Young-diagram inequalities for the SU(3) comb on a J₁–J₂ backbone

For each n ∈ ℤ, the sites aₙ and bₙ have three states (colours), P swaps two sites, and

H = Σₙ [4 P(aₙ, aₙ₊₁) + P(aₙ, bₙ) + 3 P(aₙ, aₙ₊₂)].

Bound the ground-state energy per cell, e, in exact rationals.

Bounds are rounded outwards (lower ones down, upper ones up), but values after ≈ are rounded to the nearest. The gap and percentages come from the printed bounds.

Averaged over n, let x = ⟨P(aₙ, aₙ₊₁)⟩, y = ⟨P(aₙ, bₙ)⟩ and z = ⟨P(aₙ, aₙ₊₂)⟩, so that e = 4x + y + 3z. A block here is two groups of sites, with one coupling inside each and one between them. The sum P(A) of all swaps in a group equals Σ(column − row) over the boxes of its Young diagram, which has at most three rows and is written by row lengths. The swaps across are P(A; B) = P(A ∪ B) − P(A) − P(B), and α⊗β → γ gives the diagrams of A, B and A ∪ B. A block's lowest level is a linear inequality on the means, and a linear program combines these.

Single bonds give x ≥ −1, y ≥ −1 and z ≥ −1, so e ≥ −4 − 1 − 3 = −8. Such blocks of three gain nothing in x, y and z alone.

Blocks of four sites:
- P(a₁, b₂, a₃; a₂) is least for [21]⊗[1] → [211], at −2 − 0 = −2, so 2x + y ≥ −2 (the last optimum had −3).
- P(a₁, a₄; a₂, a₃) is least for [11]⊗[2] → [211], at −2 + 1 − 1 = −2, tied with [2]⊗[11] → [211] and [2]⊗[2] → [22], so x + z ≥ −1 (was −2).
Then e = (1/2)(2x + y) + 3(x + z) + (1/2)y ≥ −1 − 3 − 1/2 = −9/2 = −4.5. An optimal point is x = −1/2, y = −1, z = −1/2.

Blocks of five sites:
- P(a₁, b₂, a₃, a₄; a₂) is least for [22]⊗[1] → [221], at −2 − 0 = −2, tied with [31]⊗[1] → [311], so 2x + y + z ≥ −2 (was −5/2).
Then e = (2x + y + z) + 2(x + z) ≥ −2 − 2 = −4. An optimal point is x = −1/2, y = −1/2, z = −1/2.

Blocks of up to six sites:
- P(a₁, a₂, b₃, a₄, a₅; a₃) is least for [32]⊗[1] → [321], at 0 − 2 = −2, tied with [41]⊗[1] → [411], so 2x + y + 2z ≥ −2 (was −5/2).
- 2P(a₁, a₃; a₂) − P(a₁, a₃) is least for [11]⊗[1] → [111], at 2(−3 + 1) − (−1) = −3, tied with [2]⊗[1] → [21], so 4x − z ≥ −3.
Then e = (2x + y + 2z) + (6/5)(x + z) + (1/5)(4x − z) ≥ −2 − 6/5 − 3/5 = −19/5 = −3.8. An optimal point is x = −4/5, y = 0, z = −1/5.

All two-group blocks of up to six among nine consecutive sites (ordered a₁, b₁, a₂, …), with 13 unknowns, stay at −19/5.

From above, take products of antisymmetrized blocks. A swap is −1 inside one, and between blocks its mean is the chance of equal colours. Periods of 1, 2, 3 and 4 cells were searched.
- Single sites, repeated every three cells: give colour 1 to a₁, b₂, b₃, colour 2 to b₁, a₂ and colour 3 to a₃. Then x = 0, y = 0 and z = 0, so e ≤ 0.
- Pairs, repeated every three cells: antisymmetrize a₂a₃ in colours {1, 2}; give colour 1 to b₁ and colour 3 to a₁, b₂, b₃. Then x = (2×0 − 1)/3 = −1/3, y = 0 and z = (2×0 + 1/2)/3 = 1/6, so e ≤ −5/6 ≈ −0.8333.
- Up to three sites, repeated every three cells: antisymmetrize a₁a₂a₃ in a singlet; give colour 1 to b₁, b₂, b₃. Then x = (−2×1 + 1/3)/3 = −5/9, y = 1/3 and z = (−1 + 2×1/3)/3 = −1/9, so e ≤ −20/9 ≈ −2.2222.

Numerically, weighted clusters of 9 sites certify e ≥ −3.488 (7 s), and a matrix-product state of bond dimension 32 certifies e ≤ −2.784 (4 s). The gap between the rational bounds −19/5 and −20/9 is 1.58, about 29% of the best upper bound's depth below the infinite-temperature energy of 8/3.

The matrix-product state has x = −0.588, y = 0.019 and z = −0.151 (uncertified).

With coupling J on the z bonds, e = 4x + y + Jz. Other blocks can then be used too:
- P(a₁, b₃, a₅; a₃) is least for [21]⊗[1] → [211], at −2 − 0 = −2, so y + 2z ≥ −2.

J | optimal x, y, z | e ≥
0 to 3/2 | −3/4, −1/2, 0 | −7/2
3/2 to 4 | −4/5, 0, −1/5 | −16/5 − (1/5)J
4 to 16 | 0, 0, −1 | −J